Casimir bounds for a Heisenberg magnet on a 3 × 3 grid

Site i has spin sᵢ and spin vector Sᵢ (ħ = 1). Enclose the lowest eigenvalue E₀ of
  (a) H = 3S₁·S₂ + 3S₁·S₄ + 3S₂·S₃ + 2S₂·S₅ + 3S₃·S₆ + 2S₄·S₅ + 3S₄·S₇ + 2S₅·S₆ + 2S₅·S₈ + 3S₆·S₉ + 3S₇·S₈ + 3S₈·S₉, with all spins 1/2
  (b) H = 4S₁·S₂ + 4S₁·S₄ + 4S₂·S₃ + S₂·S₅ + 4S₃·S₆ + S₄·S₅ + 4S₄·S₇ + S₅·S₆ + S₅·S₈ + 4S₆·S₉ + 4S₇·S₈ + 4S₈·S₉, with all spins 1/2

Bounds are rounded outwards (lower ones down, upper ones up). Percentages come from the rounded numbers as printed.

(a) Giving each term its own lowest eigenvalue, E₀ ≥ −24. Larger blocks can do better, and the addition of angular momenta solves some of them.

If the spins of two groups of sites add up to p ≥ q, the scalar product of their spin vectors is at least −q(p + 1). Allowing stars (a site with some of its neighbours), write H as the sum of the left sides in
  S₂·(S₁ + S₃) ≥ −(1/2)·2 = −1
  2S₂·(S₁ + S₃ + S₅) ≥ −2·(1/2)·(5/2) = −5/2
  S₄·(S₁ + S₇) ≥ −1
  2S₄·(S₁ + S₅ + S₇) ≥ −5/2
  S₆·(S₃ + S₉) ≥ −1
  2S₆·(S₃ + S₅ + S₉) ≥ −5/2
  S₈·(S₇ + S₉) ≥ −1
  2S₈·(S₅ + S₇ + S₉) ≥ −5/2
The shared terms add up: 1 + 2 = 3 for S₁·S₂, S₂·S₃, S₁·S₄, S₄·S₇, S₃·S₆, S₆·S₉, S₇·S₈, S₈·S₉. So E₀ ≥ −14. Allowing bipartite blocks (two groups with every bond between them) gains nothing.

For an upper bound, take −3a + 4b + 4c + 3d, where a = (1,2)(3,6)(4,5)(7,8), b = (1,2)(3,6)(4,7)(8,9), c = (1,4)(2,3)(6,9)(7,8), d = (1,4)(2,3)(5,6)(8,9) are products of singlets (↑↓ − ↓↑)/√2, with the free spin up. Between two of them, Sᵢ·Sⱼ is −3/4 or 3/4 times the overlap if their bonds link i to j in an odd or even number of steps, and otherwise 0. So
  ⟨a|H|a⟩ = (3/4)(−3 − 3 − 2 − 3) = −33/4
  ⟨a|b⟩ = −1/4, ⟨a|H|b⟩ = (−3/16)(−3 − 3 − 2 − 3 − 2 − 3 − 3) = 57/16
  ⟨a|c⟩ = −1/8, ⟨a|H|c⟩ = (−3/32)(−3 − 3 − 3 − 2 − 3 − 2 − 2 − 3 − 3) = 9/4
  ⟨a|d⟩ = −1/8, ⟨a|H|d⟩ = (−3/32)(−3 − 3 − 3 − 2 − 3 − 2 − 2 − 3 − 3) = 9/4
  ⟨b|H|b⟩ = (3/4)(−3 − 3 − 3 − 3) = −9
  ⟨b|c⟩ = 1/8, ⟨b|H|c⟩ = (3/32)(−3 − 3 − 3 − 3 − 3 − 3 − 3 − 3) = −9/4
  ⟨b|d⟩ = 1/8, ⟨b|H|d⟩ = (3/32)(−3 − 3 − 3 − 2 − 3 − 2 − 3 − 2 − 3) = −9/4
  ⟨c|H|c⟩ = (3/4)(−3 − 3 − 3 − 3) = −9
  ⟨c|d⟩ = 1/4, ⟨c|H|d⟩ = (3/16)(−3 − 3 − 2 − 2 − 3 − 3 − 3) = −57/16
  ⟨d|H|d⟩ = (3/4)(−3 − 3 − 2 − 3) = −33/4
and ⟨H⟩ = [9·(−33/4) − 24·(57/16) − 24·(9/4) − 18·(9/4) + 16·(−9) + 32·(−9/4) + 24·(−9/4) + 16·(−9) + 24·(−57/16) + 9·(−33/4)]/[9 − 24·(−1/4) − 24·(−1/8) − 18·(−1/8) + 16 + 32·(1/8) + 24·(1/8) + 16 + 24·(1/4) + 9] = −368/33 ≤ −11.1515.

Hence −14 ≤ E₀ ≤ −11.1515, a gap of 26% of the trial energy's depth below the spectrum's mean (at 0). Numerically (uncertified) E₀ ≈ −12.8926, so the upper bound has 61% of the slack.

(b) Term by term, E₀ ≥ −27.

Allowing stars, write H as the sum of the left sides in
  3S₂·(S₁ + S₃) ≥ −3·(1/2)·2 = −3
  S₂·(S₁ + S₃ + S₅) ≥ −(1/2)·(5/2) = −5/4
  3S₄·(S₁ + S₇) ≥ −3
  S₄·(S₁ + S₅ + S₇) ≥ −5/4
  3S₆·(S₃ + S₉) ≥ −3
  S₆·(S₃ + S₅ + S₉) ≥ −5/4
  3S₈·(S₇ + S₉) ≥ −3
  S₈·(S₅ + S₇ + S₉) ≥ −5/4
Here 3 + 1 = 4 for S₁·S₂, S₂·S₃, S₁·S₄, S₄·S₇, S₃·S₆, S₆·S₉, S₇·S₈, S₈·S₉. So E₀ ≥ −17. Allowing bipartite blocks gains nothing.

For an upper bound, take 2a + 2b − c + d, where a = (1,2)(3,6)(4,7)(8,9), b = (1,4)(2,3)(6,9)(7,8), c = (1,2)(3,4)(6,9)(7,8), d = (1,4)(2,7)(3,6)(8,9). So
  ⟨a|H|a⟩ = (3/4)(−4 − 4 − 4 − 4) = −12
  ⟨a|b⟩ = 1/8, ⟨a|H|b⟩ = (3/32)(−4 − 4 − 4 − 4 − 4 − 4 − 4 − 4) = −3
  ⟨a|c⟩ = −1/4, ⟨a|H|c⟩ = (−3/16)(−4 − 4 − 4 − 4 − 4 − 4) = 9/2
  ⟨a|d⟩ = 1/2, ⟨a|H|d⟩ = (3/8)(−4 − 4 − 4 − 4 − 4) = −15/2
  ⟨b|H|b⟩ = (3/4)(−4 − 4 − 4 − 4) = −12
  ⟨b|c⟩ = −1/2, ⟨b|H|c⟩ = (−3/8)(−4 − 4 − 4 − 4 − 4) = 15/2
  ⟨b|d⟩ = 1/4, ⟨b|H|d⟩ = (3/16)(−4 − 4 − 4 − 4 − 4 − 4) = −9/2
  ⟨c|H|c⟩ = (3/4)(−4 − 4 − 4) = −9
  ⟨c|d⟩ = −1/8, ⟨c|H|d⟩ = (−3/32)(−4 − 4 − 4 − 4 − 4 − 4 − 4 − 4) = 3
  ⟨d|H|d⟩ = (3/4)(−4 − 4 − 4) = −9
and ⟨H⟩ = [4·(−12) + 8·(−3) − 4·(9/2) + 4·(−15/2) + 4·(−12) − 4·(15/2) + 4·(−9/2) − 9 − 2·3 − 9]/[4 + 8·(1/8) − 4·(−1/4) + 4·(1/2) + 4 − 4·(−1/2) + 4·(1/4) + 1 − 2·(−1/8) + 1] = −320/23 ≤ −13.9130.

Hence −17 ≤ E₀ ≤ −13.9130, a gap of 22% of the trial energy's depth below the spectrum's mean (at 0). Numerically E₀ ≈ −15.1615, so the lower bound has 60% of the slack.